Testing eleven moments of four fermion modes

The c are fermion operators, and n = c†c. Does any state have these means?
  (a) ⟨n₁⟩ = 0.55, ⟨n₂⟩ = 0.2, ⟨n₄⟩ = 0.5, ⟨n₁n₂⟩ = 0.2, ⟨n₁n₄⟩ = 0.5, ⟨n₂n₄⟩ = 0.15, ⟨c†₂c₄⟩ = −0.05, ⟨n₁c†₂c₄⟩ = 0.3, ⟨n₄c†₁c₂⟩ = 0.2, ⟨n₄c†₁c₃⟩ = 0.4, ⟨c†₁c†₄c₃c₂⟩ = 0
  (b) ⟨n₁⟩ = 0.3, ⟨n₂⟩ = 0.7, ⟨n₄⟩ = 0.3, ⟨n₁n₂⟩ = 0.05, ⟨n₁n₄⟩ = 0.05, ⟨n₂n₄⟩ = 0.2, ⟨c†₂c₄⟩ = −0.2, ⟨n₁c†₂c₄⟩ = −0.05, ⟨n₄c†₁c₂⟩ = 0.1, ⟨n₄c†₁c₃⟩ = −0.05, ⟨c†₁c†₄c₃c₂⟩ = −0.15
  (c) ⟨n₁⟩ = 0.92, ⟨n₂⟩ = 0.28, ⟨n₄⟩ = 0.58, ⟨n₁n₂⟩ = 0.28, ⟨n₁n₄⟩ = 0.52, ⟨n₂n₄⟩ = 0.28, ⟨c†₂c₄⟩ = 0.1, ⟨n₁c†₂c₄⟩ = 0.44, ⟨n₄c†₁c₂⟩ = 0.36, ⟨n₄c†₁c₃⟩ = 0.46, ⟨c†₁c†₄c₃c₂⟩ = 0.38
  (d) ⟨n₁⟩ = 0.5, ⟨n₂⟩ = 0.1, ⟨n₄⟩ = 0.6, ⟨n₁n₂⟩ = 0.1, ⟨n₁n₄⟩ = 0.4, ⟨n₂n₄⟩ = 0.1, ⟨c†₂c₄⟩ = 0.5, ⟨n₁c†₂c₄⟩ = 0.5, ⟨n₄c†₁c₂⟩ = 0, ⟨n₄c†₁c₃⟩ = −0.4, ⟨c†₁c†₄c₃c₂⟩ = 0.3

(a) For A = x₁·n₁c₂ + x₂·n₁c₃ + x₃·c†₂c₄c₁ + x₄·n₄c₁ with real x, every state has ⟨A†A + AA†⟩ = xᵀMx ≥ 0 (the T2 condition). Here Mᵢⱼ is the real part of ⟨Oᵢ†Oⱼ + OⱼOᵢ†⟩, for the operators O in A. The given means are real, so the adjoint of each operator has the same mean:
  M₁₁ = ⟨n₁⟩; M₁₂ = 0; M₁₃ = 0; M₁₄ = −⟨n₄c†₁c₂⟩
  M₂₂ = ⟨n₁⟩; M₂₃ = ⟨c†₁c†₄c₃c₂⟩; M₂₄ = −⟨n₄c†₁c₃⟩
  M₃₃ = ⟨n₂⟩ − ⟨n₁n₂⟩ + ⟨n₁n₄⟩ − ⟨n₂n₄⟩; M₃₄ = ⟨c†₂c₄⟩ − ⟨n₁c†₂c₄⟩
  M₄₄ = ⟨n₄⟩
With the given numbers, M = [[0.55, 0, 0, −0.2], [0, 0.55, 0, −0.4], [0, 0, 0.35, −0.35], [−0.2, −0.4, −0.35, 0.5]]. No principal 2 × 2 minor is negative. Completing squares,
  20xᵀMx = 7(x₃ − x₄)² + (1/11)(11x₁ − 4x₄)² + (1/11)(11x₂ − 8x₄)² − (47/11)x₄².

The squared forms are independent, so a negative coefficient makes xᵀMx negative for some x, and no state has these means. For example, A = n₁c₃ + n₄c₁ + c†₂c₄c₁ demands ⟨n₁⟩ + ⟨n₂⟩ + ⟨n₄⟩ + 2⟨c†₂c₄⟩ − ⟨n₁n₂⟩ + ⟨n₁n₄⟩ − ⟨n₂n₄⟩ − 2⟨n₁c†₂c₄⟩ − 2⟨n₄c†₁c₃⟩ + 2⟨c†₁c†₄c₃c₂⟩ ≥ 0, but 0.55 + 0.2 + 0.5 + 2·(−0.05) − 0.2 + 0.5 − 0.15 − 2·0.3 − 2·0.4 = −0.1.

(b) With the given numbers, M = [[0.3, 0, 0, −0.1], [0, 0.3, −0.15, 0.05], [0, −0.15, 0.5, −0.15], [−0.1, 0.05, −0.15, 0.3]]. Completing squares,
  20xᵀMx = (2/3)(3x₁ − x₄)² + (1/6)(6x₂ − 3x₃ + x₄)² + (1/34)(17x₃ − 5x₄)² + (226/51)x₄².

No square has a negative coefficient, which proves nothing by itself. But the means are those of |1100⟩ + 2|1010⟩ − |1001⟩ + 3|0110⟩ − 2|0101⟩ + |0011⟩ (created in the order of the modes), of squared norm 20.

(c) With the given numbers, M = [[0.92, 0, 0, −0.36], [0, 0.92, 0.38, −0.46], [0, 0.38, 0.24, −0.34], [−0.36, −0.46, −0.34, 0.58]]. Completing squares,
  50xᵀMx = (2/23)(23x₁ − 9x₄)² + (1/12)(19x₂ + 12x₃ − 17x₄)² + (1/2292)(191x₂ + 47x₄)² − (13577/4393)x₄².

No state has these means: A = n₁c₂ + 2n₄c₁ + 3c†₂c₄c₁ demands ⟨n₁⟩ + 9⟨n₂⟩ + 4⟨n₄⟩ + 12⟨c†₂c₄⟩ − 9⟨n₁n₂⟩ + 9⟨n₁n₄⟩ − 9⟨n₂n₄⟩ − 12⟨n₁c†₂c₄⟩ − 4⟨n₄c†₁c₂⟩ ≥ 0, but 0.92 + 9·0.28 + 4·0.58 + 12·0.1 − 9·0.28 + 9·0.52 − 9·0.28 − 12·0.44 − 4·0.36 = −0.12.

(d) With the given numbers, M = [[0.5, 0, 0, 0], [0, 0.5, 0.3, 0.4], [0, 0.3, 0.3, 0], [0, 0.4, 0, 0.6]]. Completing squares,
  10xᵀMx = 5x₁² + 3(x₂ + x₃)² + 2(x₂ + 2x₄)² − 2x₄².

No state has these means: A = 2n₁c₃ − n₄c₁ − 2c†₂c₄c₁ demands 4⟨n₁⟩ + 4⟨n₂⟩ + ⟨n₄⟩ + 4⟨c†₂c₄⟩ − 4⟨n₁n₂⟩ + 4⟨n₁n₄⟩ − 4⟨n₂n₄⟩ − 4⟨n₁c†₂c₄⟩ + 4⟨n₄c†₁c₃⟩ − 8⟨c†₁c†₄c₃c₂⟩ ≥ 0, but 4·0.5 + 4·0.1 + 0.6 + 4·0.5 − 4·0.1 + 4·0.4 − 4·0.1 − 4·0.5 + 4·(−0.4) − 8·0.3 = −0.2.